Stability against breakup of a biexciton with hole masses 3 and 1.5 and electron masses 3 and 1 in a plane

Four point charges move in a continuous plane, with H = Σ pᵢ²/2mᵢ + Σᵢ<ⱼ qᵢqⱼ/rᵢⱼ and ħ = 1. Particles 1 to 4 have charges +1, −1, +1, −1 and masses 3, 3, 1.5, 1. E is the bottom of the spectrum, at zero total momentum. Labels such as 12 name groups of particles. Is there a bound state, and by how much?

All bounds are rounded outwards (lower ones down, upper ones up), with T and the required −V rounded up. Percentages come from the printed numbers and, except the first trial function's, are rounded down.

By the HVZ theorem the continuum starts at the lowest breakup into two fragments. A trial energy proves binding only against lower bounds on those. A fragment with no attraction counts as 0, and a pair with attraction −g/r and ν = 1/mᵢ + 1/mⱼ has −2g²/ν. Triples are bounded below by a verified local energy (Barta) or by their pairs. Upper bounds come from Gaussians or from their own breakups. Rounded outwards:
12: g = 1, ν = 2/3, energy −3
14: g = 1, ν = 4/3, energy −1.5
23: g = 1, ν = 1, energy −2
34: g = 1, ν = 5/3, energy −1.2
123: [−3.0522, −3.0240], at least 0.80% below its pair 12
124: [−3.0092, −3.0004], at least 0.013% below its pair 12
134: [−1.5887, −1.5735], at least 4.9% below its pair 14
234: [−2.0168, −2.0079], at least 0.39% below its pair 23

The breakups are:
fragments | their charges | energy
12 + 34 | 0, 0 | −4.2
14 + 23 | 0, 0 | −3.5
123 + 4 | +1, −1 | [−3.0522, −3.0240]
124 + 3 | −1, +1 | [−3.0092, −3.0004]
234 + 1 | −1, +1 | [−2.0168, −2.0079]
134 + 2 | +1, −1 | [−1.5887, −1.5735]
13 + 24 | +2, −2 | 0
The lowest is 12 + 34.

A first trial function is exp(−Σ aᵢⱼrᵢⱼ²), with a₁₂ = 3.5, a₁₄ = 0.0060, a₂₃ = 0.011, a₃₄ = 0.56 and the rest zero. Its kinetic energy is Σaν ≈ (3.5 × 2/3 + 0.0060 × 4/3 + 0.011 × 1 + 0.56 × 5/3) ≈ 3.29. Each ⟨1/r⟩ is √(2π/Ω), where Ω is the pair's resistance in a network of conductances aᵢⱼ: Ω₁₂ = 0.2854, Ω₁₃ = 59.16, Ω₁₄ = 59.68, Ω₂₃ = 59.08, Ω₂₄ = 59.60, Ω₃₄ = 1.773. The potential energy is −4.692 + 0.3259 − 0.3245 − 0.3261 + 0.3247 − 1.883 ≈ −6.58. The total, about −3.29, is 22% short of −4.2000.

Sums of such Gaussians, with every aᵢⱼ locally optimized as a random search adds terms, under a growing cap on their widths, give in ball arithmetic the upper bounds U. Margins are relative, and rounded down.
Gaussians | U | margin below −4.2000 | seconds
1 | −3.28 | −22.0% | 0.08
3 | −3.97 | −5.48% | 0.2
8 | −4.16 | −0.953% | 0.7
20 | −4.2732 | 1.74% | 1.4
60 | −4.3210 | 2.88% | 2.5
200 | −4.3267 | 3.01% | 9.9
With one Gaussian, this search didn't improve on the function above.

U first passes −4.2000 with 20 Gaussians. The system is bound, by at least 0.126. A separate splitting of H into triples gives E ≥ −4.988, so the binding energy is at most 0.788.

In the last trial state (⟨1/r⟩ is rounded so as to raise the energy, and ⟨r⟩ is uncertified):
pairs | qᵢqⱼ | ⟨1/r⟩ | ⟨r⟩ | ⟨r⟩ of the pair alone
12 | −1 | 5.3565 | 0.399 | 0.333
13 | +1 | 1.4356 | 1.18 | –
14 | −1 | 1.7383 | 1.19 | 0.667
23 | −1 | 2.0649 | 1.10 | 0.500
24 | +1 | 1.3567 | 1.25 | –
34 | −1 | 2.2858 | 0.854 | 0.833
Its potential energy is thus V ≤ −8.6532, and its kinetic energy is found to be T ≤ 3.9763/m₁ + 4.1638/m₂ + 1.1132/m₃ + 0.87129/m₄. For other masses the same state, best dilated, gives E ≤ −V²/(4T). That proves binding if it's below each breakup whose fragments don't have opposite charges, since a 1/r tail binds any that do. For example:
change | T | E ≤ | those breakups ≥ | verdict
m₁ × 0.8 | 4.6582 | −4.018 | −3.867 (12 + 34) | bound
m₁ × 1.25 | 4.0618 | −4.608 | −4.534 (12 + 34) | bound
m₂ × 0.8 | 4.6738 | −4.005 | −3.867 (12 + 34) | bound
m₂ × 1.25 | 4.0493 | −4.622 | −4.534 (12 + 34) | bound
m₃ × 0.8 | 4.5124 | −4.148 | −4.091 (12 + 34) | bound
m₃ × 1.25 | 4.1784 | −4.480 | −4.305 (12 + 34) | bound
m₄ × 0.8 | 4.5447 | −4.118 | −4.044 (12 + 34) | bound
m₄ × 1.25 | 4.1526 | −4.507 | −4.364 (12 + 34) | bound
At the original masses it's enough that −V ≥ 8.5259 > √(4 × 4.3268 × 4.2000). The repulsions add up to at most 2.793 and can only raise thresholds, so they could all be 4.5% stronger.